Closed-walk bounds for the Γ-matrix Kitaev model on a bond-depleted diamond lattice, K = (1, 1, 1, 1)

Spins 3/2, each with five anticommuting Hermitian matrices Γ that square to 1, sit on an infinite diamond lattice with 3/16 of its bonds removed. Its 3D cell has eight sites (A1, A2, B1 to B6), and B3(0,−1,0) is B3 shifted by (0,−1,0) cells. Each cell's 13 bonds form four symmetry classes:
class 1, K₁ = 1: B1–B2, B3–B6, B4–B5 (making dimers)
class 2, K₂ = 1: A1–B1, A1–B3(0,−1,0), A1–B5(0,0,1), A2–B2(1,0,0), A2–B4, A2–B6 (making three-arm stars)
class 3, K₃ = 1: B1–B4(−1,0,1), B2–B3, B5–B6(0,−1,0) (making dimers)
class 4, K₄ = 1: A1–A2 (making dimers)
A site uses a different Γ for each of its bonds in H = Σ K ΓᵢΓⱼ. Bound the ground-state energy per site, e, without assuming a flux sector.

Bounds are rounded outwards (lower ones down, upper ones up), and any percentage after “over” down. Gaps come from the printed bounds.

Kitaev's mapping turns H into free Majorana fermions with conserved bond signs uᵢⱼ = −uⱼᵢ = ±1. For the best signs, e = −⟨|ε|⟩/2, averaged over the eigenvalues ε of Mᵢⱼ = iKuᵢⱼ. Row sums show |ε| ≤ 4. The moments μₙ = ⟨εⁿ⟩ count closed walks, and odd loops cancel against their reverses. Let w₁, w₂, w₃, w₄, w₅, w₆ be the mean product of iu around these loops, from −1 (π flux) to 1:
w₁: A1–A2–B6–B3–B2–B1, three hexagons a cell
w₂: A1–B1–B2–B3–A1(0,1,0)–B5(0,1,1)–B6(0,0,1)–A2(0,0,1)–B4(0,0,1)–B5(0,0,1), six decagons a cell
w₃: A1–A2–B6–B5(0,1,0)–B4(0,1,0)–A2(0,1,0)–A1(0,1,0)–B3–B2–B1, three decagons a cell
w₄: A1–B1–B4(−1,0,1)–B5(−1,0,1)–B6(−1,−1,1)–A2(−1,−1,1)–B4(−1,−1,1)–B1(0,−1,0)–B2(0,−1,0)–B3(0,−1,0), three decagons a cell
w₅: A1–A2–B6–B3–A1(0,1,0)–B5(0,1,1)–B6(0,0,1)–A2(0,0,1)–B4(0,0,1)–B5(0,0,1), three decagons a cell
w₆: A1–B1–B2–B3–B6–A2–B4–B5–B6(0,−1,0)–B3(0,−1,0), three decagons a cell
With ΣK² = 4 at A1 and 3 at B1,
  μ₂ = 13/4
  μ₄ = 73/4
  μ₆ = 121 + (9/2)w₁
  μ₈ = 3481/4 + 84w₁
  μ₁₀ = 26263/4 + (2205/2)w₁ + 15w₂ + (15/2)w₃ + (15/2)w₄ + (15/2)w₅ + (15/2)w₆

Cauchy–Schwarz gives e ≥ −√μ₂/2 ≥ −0.9014. An even polynomial that touches t = |ε| from above at 1 and 3 uses more:
  171 + 235t² − 23t⁴ + t⁶ − 384t = (t − 1)²(t − 3)²(19 + 8t + t²) ≥ 0.
Averaging gives 384⟨|ε|⟩ ≤ 636 + (9/2)w₁, which is at most 1281/2, at w₁ = 1. So e ≥ −427/512 > −0.8340.

For a trial sector, take u = 1 along each bond as listed, but −1 on A1–A2, repeated in every cell. Then w₁ = 1, w₂ = 1, w₃ = 1, w₄ = 1, w₅ = 1 and w₆ = 1, and this sector has μ₄ = 73/4 and μ₆ = 251/2. Hölder's inequality gives e ≤ −√(μ₂³/μ₄)/2 ≤ −0.6857, and polynomials under |ε| of degree 8, 12, 16 and 32 give −0.7605, −0.7837, −0.7940 and −0.8020. An uncertified band sum is −0.8049.

Any even polynomial above |ε| on [0, 4] bounds e from below once every loop is given its worst flux. A linear program picks one of each degree, and Sturm's theorem checks it. The last two columns describe the uncertified optimum, and like the gap they use the loop relations.
degree | loop types | e ≥ | with loop relations | relative gap to −0.8020 | touches at t | w₁, w₂, w₃, w₄
2 | 0 | −0.9014 | −0.9014 | 12% | 1.8 | –
4 | 0 | −0.8671 | −0.8671 | 8.1% | 1.6, 4.0 | –
6 | 1 | −0.8265 | −0.8265 | 3.1% | 1.2, 2.7 | 1
8 | 1 | −0.8221 | −0.8221 | 2.5% | 1.1, 2.6, 4.0 | 1
10 | 6 | −0.8140 | −0.8140 | 1.5% | 0.9, 2.1, 3.0 | 1, 1, 1, 1
12 | 11 | −0.8133 | −0.8127 | 1.3% | 0.8, 2.0, 2.9, 4.0 | 1, 1, 1, 1
14 | 38 | −0.8122 | −0.8100 | 1.0% | 0.7, 1.7, 2.6, 3.1 | 1, 1, 1, 1
16 | 108 | −0.8122 | −0.8095 | 0.94% | 0.7, 1.6, 2.5, 3.1, 4.0 | 1, 1, 1, 1
The 3290 loop relations at degree 16 are among the linear inequalities that follow when two loops' signs fix that of a third.

The best lower bound is the table's entry for degree 16 with loop relations, from a separate polynomial that isn't printed. So −0.8095 ≤ e ≤ −0.8020. At degree 16 with the loop relations, w₁ ≤ 0.06 would force e ≥ −0.8019, so over 53% of those hexagons have zero flux; and w₃ ≤ −0.61 would force e ≥ −0.8018, so over 19% of those decagons have zero flux. The 0.0075 between the bounds is too wide for this energy argument to fix the sign of w₂ or w₃. Only w₁, w₂ and w₃ were tested in this way.